Density-matrix bounds for HNCl⁻ as the N–H bond stretches, (8e, 6o)

The model geometry is Cs, with these bond lengths in Å: N–Cl 1.86; N–H 1.04. Angle: H–N–Cl 96°. From there N–H is set to r = 0.9, 1.04, 1.2, 1.5, 1.8, 2.1 and 2.6 Å, the pieces moving rigidly. At each point H is the Coulomb Hamiltonian of 8 electrons in the 6 natural orbitals of a ¹A′ CASSCF/def2-SVP solution, with 9 inner orbitals (7 a′, 2 a″) kept full. This finite model is defined by its integrals in double precision, and its lower bounds say nothing about the continuum.

Orbitals at 1.04 Å (Cs labels; main atomic weights):
1 (a″): N 2pπ
2 (a′): mainly s; N 2s 79%, Cl 3p 11%
3 (a′): σ(N–H); N 2p 57%, H 1s 40%
4 (a′): σ(N–Cl); Cl 3p 56%, N 2p 38%
5 (a′): σ*(N–Cl); N 2p 63%, Cl 3p 29%
6 (a′): σ*(N–H); H 1s 53%, N 2p 34%

E(r) is H's lowest singlet eigenvalue, in millihartree (mEh) from −514.229 hartree. The correlation energy will mean its depth below the restricted Hartree–Fock solution of H that is reached from Φ, the closed-shell determinant of these orbitals with most weight in that state. How do the lower bounds hold up along this path, and do MP2 or coupled cluster fall below them?

Energy bounds are rounded outwards (lower ones down, upper ones up), and MP2, CCSD and CCSD(T) energies towards E. The bounds' gaps, and the percentages that follow, come from the printed numbers.

⟨H⟩ is linear in the one- and two-electron density matrices (the moments), so its minimum under conditions that every state obeys is a lower bound, here certified in interval arithmetic. The minimizing moments are called the optimum. With annihilators a, occupations n = a†a and their total N, ⟨B†B⟩ ≥ 0 for any linear combination B of monomials aa (D), a†a† (Q) or a†a (G). For aaa (T1) or a†aa (T2), the three-electron terms cancel in ⟨B†B + BB†⟩ ≥ 0. The moments are spin-invariant, and obey the sum rules ⟨X(N − 8)⟩ = ⟨XS_z⟩ = 0 for X = 1 or a†a.

Full CI gives the trial state Ψ (¹A′), which is numerically exact, so the gaps below are the lower bounds' own slack.
r | natural occupations | weight of Φ | correlation energy | E ≤
0.9 Å | 2.00 1.99 1.98 1.96 0.05 0.02 | 0.97 | 46.0 | −32.048
1.04 Å | 2.00 1.99 1.97 1.96 0.05 0.03 | 0.96 | 52.3 | −52.510
1.2 Å | 2.00 1.99 1.96 1.95 0.05 0.05 | 0.95 | 60.7 | −43.271
1.5 Å | 2.00 1.99 1.95 1.89 0.11 0.06 | 0.92 | 78.4 | −5.942
1.8 Å | 2.00 1.99 1.95 1.81 0.20 0.06 | 0.87 | 95.7 | 25.788
2.1 Å | 2.00 1.99 1.95 1.70 0.31 0.06 | 0.82 | 113 | 48.073
2.6 Å | 2.00 1.99 1.95 1.47 0.53 0.06 | 0.71 | 146 | 68.572

Lower bounds, with each gap as a share of the correlation energy:
r | DQ | DQG | DQG+T1 | DQG+T1+T2
0.9 Å | −90.9 (128%) | −34.026 (4.3%) | −33.185 (2.5%) | −32.079 (0.067%)
1.04 Å | −124.2 (137%) | −54.81 (4.4%) | −54.031 (2.9%) | −52.567 (0.11%)
1.2 Å | −128.9 (141%) | −46.12 (4.7%) | −45.32 (3.4%) | −43.375 (0.17%)
1.5 Å | −109.1 (132%) | −10.02 (5.2%) | −8.99 (3.9%) | −6.125 (0.23%)
1.8 Å | −85.0 (116%) | 20.67 (5.3%) | 22.00 (4.0%) | 25.571 (0.23%)
2.1 Å | −67.2 (102%) | 42.41 (5.0%) | 43.94 (3.7%) | 47.846 (0.20%)
2.6 Å | −56.4 (86%) | 63.07 (3.8%) | 64.79 (2.6%) | 68.398 (0.12%)
mean seconds | 0.06 | 0.1 | 0.2 | 0.9

Next is the DQG optimum, uncertified. An eigenvalue is the least value of a condition's mean square over B with coefficients of norm 1 (– if above −10⁻⁵).
r | DQG gap | largest difference from Ψ's occupations | T1 eigenvalue | T2 eigenvalue | gap closed by T1
0.9 Å | 1.978 | 0.0034 | −0.0019 | −0.0032 | 43%
1.04 Å | 2.30 | 0.0046 | −0.0022 | −0.0041 | 34%
1.2 Å | 2.849 | 0.0053 | −0.0028 | −0.0055 | 28%
1.5 Å | 4.078 | 0.0080 | −0.0039 | −0.0075 | 25%
1.8 Å | 5.118 | 0.012 | −0.0048 | −0.010 | 26%
2.1 Å | 5.663 | 0.010 | −0.0057 | −0.012 | 27%
2.6 Å | 5.502 | 0.018 | −0.0080 | −0.017 | 31%

At 1.04 Å, Ψ has the leading weights |222200⟩ 0.960, |222020⟩ 0.019, |220202⟩ 0.011 (digits are occupations of that point's natural orbitals, in order). The DQG optimum violates T1, for example on orbitals 2 [mainly s], 3 [σ(N–H)] and 6 [σ*(N–H)]. Take B₁ = a₆↑a₃↓a₃↑ and B₂ = a₆↑a₃↑a₂↓ (braces are anticommutators).
rounded mean of | Ψ | DQG
{B₁†, B₁} = n₃↑n₃↓n₆↑ + (1−n₃↑)(1−n₃↓)(1−n₆↑) = 1 − n₃↑ − n₃↓ − n₆↑ + n₃↑n₃↓ + n₃↑n₆↑ + n₃↓n₆↑ | 0.00099 | 0.00052
{B₂†, B₂} = n₂↓n₃↑n₆↑ + (1−n₂↓)(1−n₃↑)(1−n₆↑) | 0.00065 | 0.00019
{B₁†, B₂} = −[n₃↑n₆↑ − (1−n₃↑)(1−n₆↑)]a†₃↓a₂↓ = (1 − n₃↑ − n₆↑)a†₃↓a₂↓ | −0.00016 | −0.00074
In the last column the cross term's size exceeds the Cauchy–Schwarz limit √(0.00052×0.00019) = 0.00031. For B = B₁ + B₂, ⟨B†B + BB†⟩ = 0.00052 + 0.00019 − 2×0.00074 = −0.00077, against 0.00132 in Ψ. Alone, this 2×2 block gives E ≥ −54.78, closing 1.3% of the gap.

That optimum also violates T2, for example on orbitals 3 [σ(N–H)], 5 [σ*(N–Cl)] and 6 [σ*(N–H)]. Take B₁ = a†₆↓a₆↑a₅↑ and B₂ = a†₅↓a₆↑a₃↑.
rounded mean of | Ψ | DQG
{B₁†, B₁} = n₅↑n₆↑(1−n₆↓) + (1−n₅↑)(1−n₆↑)n₆↓ = n₆↓ + n₅↑n₆↑ − n₅↑n₆↓ − n₆↑n₆↓ | 0.0013 | 0.0005
{B₂†, B₂} = n₃↑(1−n₅↓)n₆↑ + (1−n₃↑)n₅↓(1−n₆↑) | 0.0008 | 0.0001
{B₁†, B₂} = −[n₆↑ + (1−n₆↑)]a†₅↑a†₅↓a₆↓a₃↑ = −a†₅↑a†₅↓a₆↓a₃↑ | 0.0000 | 0.0011
In the last column the cross term's size exceeds the Cauchy–Schwarz limit √(0.0005×0.0001) = 0.0002. For B = B₁ − B₂, ⟨B†B + BB†⟩ = 0.0005 + 0.0001 − 2×0.0011 = −0.0016, against 0.0021 in Ψ. Alone, this 2×2 block gains next to nothing.

At 2.1 Å, where the DQG gap is largest in mEh, Ψ has the leading weights |222200⟩ 0.821, |222020⟩ 0.143, |220202⟩ 0.020. The DQG optimum violates T2, for example on orbitals 3 [σ(N–Cl)], 4 [σ(N–H)], 5 [σ*(N–H)] and 6 [σ*(N–Cl)]. Take B₁ = a†₅↓a₆↑a₄↑ and B₂ = a†₆↓a₆↑a₃↑.
rounded mean of | Ψ | DQG
{B₁†, B₁} = n₄↑(1−n₅↓)n₆↑ + (1−n₄↑)n₅↓(1−n₆↑) = n₅↓ − n₄↑n₅↓ + n₄↑n₆↑ − n₅↓n₆↑ | 0.1668 | 0.1657
{B₂†, B₂} = n₃↑n₆↑(1−n₆↓) + (1−n₃↑)(1−n₆↑)n₆↓ | 0.0012 | 0.0005
{B₁†, B₂} = −[n₆↑ + (1−n₆↑)]a†₄↑a†₆↓a₅↓a₃↑ = −a†₄↑a†₆↓a₅↓a₃↑ | −0.0095 | −0.0201
In the last column the cross term's size exceeds the Cauchy–Schwarz limit √(0.1657×0.0005) = 0.0091. For B = B₁ + 6B₂, ⟨B†B + BB†⟩ = 0.1657 + 36×0.0005 − 12×0.0201 = −0.0575, against 0.0960 in Ψ. Alone, this 2×2 block gives E ≥ 42.52, closing 1.9% of the gap.

That optimum also violates T1, for example on orbitals 1 [N 2pπ], 2 [mainly s], 3 [σ(N–Cl)] and 6 [σ*(N–Cl)]. Take B₁ = a₃↑a₂↓a₂↑, B₂ = a₃↑a₁↓a₁↑ and B₃ = a₆↓a₆↑a₃↑.
rounded mean of | Ψ | DQG
{B₁†, B₁} = n₂↑n₂↓n₃↑ + (1−n₂↑)(1−n₂↓)(1−n₃↑) = 1 − n₂↑ − n₂↓ − n₃↑ + n₂↑n₂↓ + n₂↑n₃↑ + n₂↓n₃↑ | 0.9697 | 0.9664
{B₂†, B₂} = n₁↑n₁↓n₃↑ + (1−n₁↑)(1−n₁↓)(1−n₃↑) | 0.9716 | 0.9651
{B₃†, B₃} = n₃↑n₆↑n₆↓ + (1−n₃↑)(1−n₆↑)(1−n₆↓) | 0.0039 | 0.0047
{B₁†, B₂} = [n₃↑ + (1−n₃↑)]a†₂↑a†₂↓a₁↓a₁↑ = a†₂↑a†₂↓a₁↓a₁↑ | 0.0027 | 0.0053
{B₁†, B₃} = [n₃↑ + (1−n₃↑)]a†₂↑a†₂↓a₆↓a₆↑ = a†₂↑a†₂↓a₆↓a₆↑ | −0.0441 | −0.0530
{B₂†, B₃} = [n₃↑ + (1−n₃↑)]a†₁↑a†₁↓a₆↓a₆↑ = a†₁↑a†₁↓a₆↓a₆↑ | −0.0389 | −0.0585
For B = B₁ + B₂ + 14B₃, the last column gives ⟨B†B + BB†⟩ = 0.9664 + 0.9651 + 196×0.0047 + 2×0.0053 − 28×0.0530 − 28×0.0585 = −0.2587, against 0.3871 in Ψ. Alone, this 3×3 block gives E ≥ 42.50, closing 1.6% of the gap.

At 2.6 Å, Ψ has the leading weights |222200⟩ 0.711, |222020⟩ 0.256, |220202⟩ 0.017. The DQG optimum violates T2, for example on orbitals 3 [σ(N–Cl)], 4 [σ(N–H)], 5 [σ*(N–H)] and 6 [σ*(N–Cl)]. Take B₁ = a†₅↓a₆↑a₄↑ and B₂ = a†₆↓a₆↑a₃↑.
rounded mean of | Ψ | DQG
{B₁†, B₁} = n₄↑(1−n₅↓)n₆↑ + (1−n₄↑)n₅↓(1−n₆↑) = n₅↓ − n₄↑n₅↓ + n₄↑n₆↑ − n₅↓n₆↑ | 0.2766 | 0.2694
{B₂†, B₂} = n₃↑n₆↑(1−n₆↓) + (1−n₃↑)(1−n₆↑)n₆↓ | 0.0015 | −0.0001
{B₁†, B₂} = −[n₆↑ + (1−n₆↑)]a†₄↑a†₆↓a₅↓a₃↑ = −a†₄↑a†₆↓a₅↓a₃↑ | −0.0139 | −0.0295
The last column's −0.0001 for B₂ is already impossible, and the cross term makes it worse. For B = B₁ + 6B₂, ⟨B†B + BB†⟩ = 0.2694 − 36×0.0001 − 12×0.0295 = −0.0882, against 0.1638 in Ψ. Alone, this 2×2 block, the better of two tried, gives E ≥ 63.41, closing 6.2% of the gap.

MP2, CCSD (iterated from the CISD amplitudes) and CCSD(T) are floating-point values for the same H, on the restricted Hartree–Fock solution that Φ relaxes to. A value below a lower bound is marked with the first rung that shows it. Unmarked values lie above E.
r | HOMO–LUMO gap (hartree) | MP2 | CCSD | CCSD(T)
0.9 Å | 0.62 | −19.0 | −31.62 | −31.947
1.04 Å | 0.62 | −37.4 | −51.98 | −52.389
1.2 Å | 0.62 | −25.1 | −42.61 | −43.132
1.5 Å | 0.59 | 19.4 | −5.02 | −5.808
1.8 Å | 0.50 | 58.9 | 27.13 | 25.805
2.1 Å | 0.41 | 89.1 | 49.99 | 47.57 < DQG+T1+T2
2.6 Å | 0.30 | 123.6 | 71.2 | 64.5 < DQG+T1
CCSD(T) is below this H's exact energy at 2.1 Å and 2.6 Å, at 2.6 Å by at least 68.398 − 64.5 = 3.898 mEh (2.7% of the correlation energy).

One point's lower bound and another's upper bound enclose E(2.6 Å) − E(1.04 Å), which the trial energies put at 121.082.
conditions | at least | at most | width over that
DQG | 63.07 − (−52.510) = 115.58 | 68.572 − (−54.81) = 123.382 | 6.4%
DQG+T1 | 64.79 − (−52.510) = 117.3 | 68.572 − (−54.031) = 122.603 | 4.4%
DQG+T1+T2 | 68.398 − (−52.510) = 120.908 | 68.572 − (−52.567) = 121.139 | 0.19%
DQG proves that 1.04 Å is the lowest of these points in this orbital space, whereas DQ cannot rule out 0.9 Å, 1.2 Å, 1.5 Å, 1.8 Å, 2.1 Å or 2.6 Å.